A ground-state bootstrap for a spin-½ chain with XIX, XX, XZ and ZX terms

Each site n ∈ ℤ has a spin ½, with Pauli matrices Xₙ, Yₙ, Zₙ, and

H = Σₙ [XₙXₙ₊₂ + 1.5 XₙXₙ₊₁ − 0.75 (XₙZₙ₊₁ + ZₙXₙ₊₁)].

Without a trial state, bound ⟨XₙXₙ₊₂⟩ and the energy per site, e, in every translation-invariant ground state.

Bounds are rounded outwards (lower ones down, upper ones up). Widths and percentages come from the printed bounds.

A ground state is stationary and no local operator A can lower its energy, so ⟨[H, A]⟩ = 0 and ⟨A†[H, A]⟩ ≥ 0. Here

[H, Xₙ] = 2i(−0.75Xₙ₋₁Yₙ − 0.75YₙXₙ₊₁),
[H, Yₙ] = 2i(0.75Xₙ₋₁Xₙ + 1.5Xₙ₋₁Zₙ − 0.75Zₙ₋₁Zₙ + 0.75XₙXₙ₊₁ + 1.5ZₙXₙ₊₁ − 0.75ZₙZₙ₊₁ + Xₙ₋₂Zₙ + ZₙXₙ₊₂),
[H, Zₙ] = 2i(−1.5Xₙ₋₁Yₙ + 0.75Zₙ₋₁Yₙ − 1.5YₙXₙ₊₁ + 0.75YₙZₙ₊₁ − Xₙ₋₂Yₙ − YₙXₙ₊₂).

A semidefinite program over locally translation-invariant density matrices on four spins gives only ⟨XₙXₙ₊₂⟩ ≤ 1. Each line adds one equation, or the real part of one inequality, rescaled and with its strings translated to the origin. It was picked for its gain and brevity, from up to 12 violated ones tried at that step. Its value at the previous optimum and the program's new bound follow.
- A = 2Z₂ + 2iX₁Y₂ − iZ₁Y₂: ⟨140X₁X₂ − 55X₁Z₂ − 45Z₁X₂ + 128X₁X₃ − 16X₁Z₃ − 16Z₁X₃ + 12Z₁Z₃ + 32X₁X₄ − 16Z₁X₄⟩ ≤ −60 (was 128.00), and now ⟨XₙXₙ₊₂⟩ ≤ 0.953.
- A = 2X₂ + iX₁Y₂: ⟨12X₁X₂ − 21X₁Z₂ − 15Z₁X₂ + 20X₁X₃⟩ ≤ −12 (was −0.09), and now ⟨XₙXₙ₊₂⟩ ≤ 0.748.
- A = 2X₁ + iY₁X₂ − iZ₁Y₂: ⟨12X₁X₂ − 3X₁Z₂ − 3Y₁Y₂ − 11Z₁X₂ + 15X₁X₃ + 6X₁Z₃ − 3Z₁Z₃ + 4X₁Z₄⟩ ≤ −6 (was −5.41), and now ⟨XₙXₙ₊₂⟩ ≤ 0.739.
- A = X₁Y₂X₃: ⟨3X₁X₂ + 3X₁Z₂ + 3Z₁X₂ + 2X₁X₂Z₃X₄ − 3X₁Y₂Y₃X₄ + 2X₁Z₂X₃X₄⟩ = 0 (was −0.31), and now ⟨XₙXₙ₊₂⟩ ≤ 0.733.

Starting afresh from e ≤ 2.721:
- A = 2Y₂ − iX₁Z₂: ⟨38X₁X₂ − 15X₁Z₂ − 12Z₁X₂ + 32X₁X₃ − 6X₁Z₃ + 8X₁X₄⟩ ≤ −12 (was 80.70), and now e ≤ 0.092.
- A = X₂ + iY₁Z₂ − iZ₁Y₂: ⟨8X₁X₂ − 15X₁Z₂ − 21Z₁X₂ + 8X₁X₃ + 6X₁Z₃ − 16X₁X₄⟩ ≤ 0 (was 20.18), and now e ≤ −0.226.
- A = Z₁ + 2X₂ + iY₁X₂: ⟨22X₁X₂ − 3X₁Z₂ − 6Y₁Y₂ − 6Z₁X₂ + 14X₁X₃ + 4X₁Z₃ + Z₁X₃ + 4X₁X₄⟩ ≤ −6 (was 2.87), and now e ≤ −0.234.
No short condition was found that clearly improves ⟨XₙXₙ₊₂⟩ ≥ −1.

The state may be averaged over complex conjugation and over the Pauli strings that commute with H, which settles many equations. With the remaining ones that fit the window (for single strings A within it), and the inequalities of all A on k adjacent spins, the bounds are as follows. Widths are those of e, relative to the estimate |e| ≈ 1.08191 from the trial state below.

spins | k | equations | ⟨XₙXₙ₊₂⟩ | e | width / |e| | time
3 | 1 | 1 | −1 to 0.766 | −1.098 to 0.001 | 102% | 0.07 s
4 | 2 | 2 | −1 to 0.681 | −1.098 to −0.678 | 39% | 0.1 s
5 | 3 | 16 | −1 to 0.611 | −1.0898 to −0.929 | 15% | 0.6 s
6 | 3 | 56 | −1 to 0.600 | −1.0898 to −0.934 | 14% | 8 s

A matrix-product state of bond dimension 32 has ⟨XₙXₙ₊₂⟩ = 0.4844 and proves e ≤ −1.08191. On six spins:

conditions | ⟨XₙXₙ₊₂⟩
equations only | −1 to 0.925
equations, k = 1 | −1 to 0.670
equations, k = 2 | −1 to 0.645
equations, k = 3 | −1 to 0.600
e ≤ −1.08191 only | 0.350 to 0.644
equations, k = 3, e ≤ −1.08191 | 0.374 to 0.569

The interval from commutators, of width 1.600, is 5.4 times wider than the one from the trial energy, of width 0.294. On six spins positivity alone gives e ≥ −1.0898, and commutators add nothing to these digits. Without a trial state, the best bounds are −1 ≤ ⟨XₙXₙ₊₂⟩ ≤ 0.600 and −1.0898 ≤ e ≤ −0.934. They come from the first table's row for six spins. The programs' certificates are not printed.